Error bounds on the quadrupole moment Θ_xx of quinoline

Quinoline, C₉H₇N, has the SMILES c1ccc2ncccc2c1, whose order numbers its heavy atoms. It is held planar, with these (y, z) in Å: C1 (0.55, −2.35), C2 (−0.87, −2.32), C3 (−1.54, −1.12), C4 (−0.83, 0.11), N5 (−1.53, 1.28), C6 (−0.85, 2.41), C7 (0.56, 2.49), C8 (1.29, 1.32), C9 (0.61, 0.08), C10 (1.27, −1.18). Hydrogens lie on the outer bisectors, with C–H = 1.09 Å. Ĥ is the Coulomb Hamiltonian of 8 of its 10 valence π electrons (60 electrons in all are frozen) in 8 orbitals: π₂² π₃² π₄² π₅² of Hartree–Fock (RHF) in 6-31G, and the lowest 4 of the 5 virtual π combinations closest to the STO-3G space. Its rounded integrals define a finite-basis problem, not the continuum one. Energies are in mEh, with totals counted from E(RHF) = −399.192 Eh. The Fock levels are π₂ −466 (21% on C1), π₃ −413 (27% on C8), π₄ −329, π₅ −308, π₆ 149 (22% on C8), π₇ 197 (22% on C4), π₈ 274 and π₉ 360. Percentages are uncertified weights of orbitals on atoms and, below, of vectors in excitations i → a of the RHF determinant (only the largest are listed).

ψ is the lowest of 1764 ¹A′ states (in Cs), and A is the quadrupole moment Θ_xx, ½Σq(3x² − r²) over all charges q, about the centre of nuclear charge (in ea₀²). Operators are projected on these states. Atomic orbitals are the valence STO-3G functions, projected on all valence π orbitals, inactive ones included, and Löwdin-orthogonalized. Enclose ⟨A⟩ in ψ from the means E, a and standard deviations σ, Δ of Ĥ, A in trial states φ: configuration interaction with at most a given number of unpaired electrons, the seniority. A sharp floor under the second level may be used. Bounds are rounded outwards. Widths are taken from the printed bounds; other table entries, intermediate steps and diagnostics use unrounded values.

As an exception, ratios quoted in the text come from the printed numbers. Bounds on sin θ are rounded up, and the worst-case cos θ down.

The one-electron matrix of A has the rounded eigenvalues 1.89, 2.39, 5.07, 5.17, 8.22, 8.64, 9.76, 10.45, and the nuclei and frozen electrons add −56.13. Filling the unrounded ones from either end with 4 pairs gives A₋ = −27.1 ≤ A ≤ A₊ = 18.1. Shell by shell, RHF gives −56.126 (nuclei and frozen electrons) + 2×7.281 (π₂) + 2×4.609 (π₃) + 2×5.704 (π₄) + 2×6.277 (π₅) ≈ −8.38. The determinant's Δ² = 2×2.95² (π₄ → π₈) + 2×2.89² (π₃ → π₇) + 2×2.21² (π₅ → π₉) + 2×2.15² (π₂ → π₆) + 2×0.804² (π₃ → π₆) + 2×0.650² (π₂ → π₇) + … ≈ 7.54², and its σ² = 243² is 11% π₄ π₅ → π₆ π₇, 8.8% π₃ π₅ → π₆ π₈ and 6.8% π₃ π₄ → π₇ π₈. The second ¹A′ level (47% π₄ → π₆), rounded down, is β = 168. A verified Cholesky factorization of Ĥ − β plus a rank-one term proves that only ψ lies below it (this step needs the whole matrix, and is not timed below).

Write ψ = φ cos θ + χ sin θ, with χ ⊥ φ. Any admixture of levels above β adds to the spread of φ's energy, so (Temple, Eckart) tan θ ≤ σ/(β − E), which for seniority 0 is 210.6/(168 + 23.4): at worst, sin θ = 0.7401 and cos θ = 0.6724. If B ⪰ 0 has mean b in φ, Cauchy–Schwarz gives ⟨B⟩ ≥ ⟨ψ|B|φ⟩²/b ≥ (b cos θ − Δ sin θ)²/b for a positive bracket (Weinhold). Here a = −8.35 and Δ = 7.283. For B = A + 27.1 the bracket is 18.75×0.6724 − 7.283×0.7401 = 7.22, so ⟨A⟩ ≥ −27.1 + 7.22²/18.75 ≈ −24.4. For B = 18.1 − A the bracket is 26.45×0.6724 − 7.283×0.7401 = 12.39, so ⟨A⟩ ≤ 18.1 − 12.39²/26.45 ≈ 12.3.

The same steps for each trial state, with the milliseconds taken to find it, give:
φ | dimension | ms | E | σ | a | Δ | sin θ ≤ | lower | upper
RHF | 1 | <0.1 | 0.0 | 243 | −8.38 | 7.54 | 0.823 | −26.1 | 15.2
seniority 0 | 70 | 0.5 | −23.4 | 211 | −8.35 | 7.28 | 0.741 | −24.4 | 12.3
seniority 2 | 630 | 28 | −27.8 | 203 | −8.33 | 7.23 | 0.720 | −23.9 | 11.6
seniority 4 | 1470 | 310 | −78.1 | 41.6 | −8.18 | 6.19 | 0.167 | −10.7 | −5.4
seniority 6 | 1750 | 540 | −78.6 | 32.1 | −8.18 | 6.18 | 0.130 | −10.1 | −6.1

Every interval contains the RHF value, −8.38, so the direction of the correlation shift is not decided. ⟨A⟩ is negative, as seniority 4 is the first to prove. The width at seniority 6 is 19 times 0.212, the distance from RHF's −8.385 to the uncertified true −8.173.

Diagonalization (uncertified) gives E₀ = −79.15 and ⟨A⟩ = −8.173, and locates the slack. For some of the trial states, the table compares the bound on sin θ that an exact E₀ would allow with the true value, and then shows what the error χ is made of and how much it changes ⟨A⟩:
φ | E − E₀ | Eckart's √((E − E₀)/(β − E₀)) | true sin θ | χ | cosine of χ and (A − a)φ | linear term, sin 2θ ⟨χ, Aφ⟩ | ⟨A⟩ − a
seniority 0 | 56 | 0.48 | 0.28 | 94% doubles | 0.011 | 0.041 | 0.17
seniority 2 | 51 | 0.46 | 0.26 | 94% doubles | 0.0085 | 0.031 | 0.15
seniority 4 | 1.0 | 0.065 | 0.026 | 78% quadruples | 0.028 | 0.0090 | 0.011
seniority 6 | 0.58 | 0.049 | 0.019 | 96% quadruples | 0.016 | 0.0038 | 0.0051

At seniority 2, the bound on sin θ is 2.8 times the truth: it allows for an error only 247 above E₀, while the root-mean-square excitation is 795. For seniority 2, (A − a)φ is 98% singles and χ mainly doubles, and taking the two as parallel overstates the linear term 120-fold.

With seniority 6's sin θ ≤ 0.130, other observables are bounded too:
observable | range | RHF | a | Δ | lower | upper
π population of C9, the number of electrons in its atomic orbital | [0.3, 1.63] | 1.01 | 1.00 | 0.418 | 0.88 | 1.12
dipole moment μ_y, Σqy over all charges q, about the centre of nuclear charge (in D) | [−30.5, 36.6] | 2.5 | 2.5 | 6.69 | 0.2 | 4.8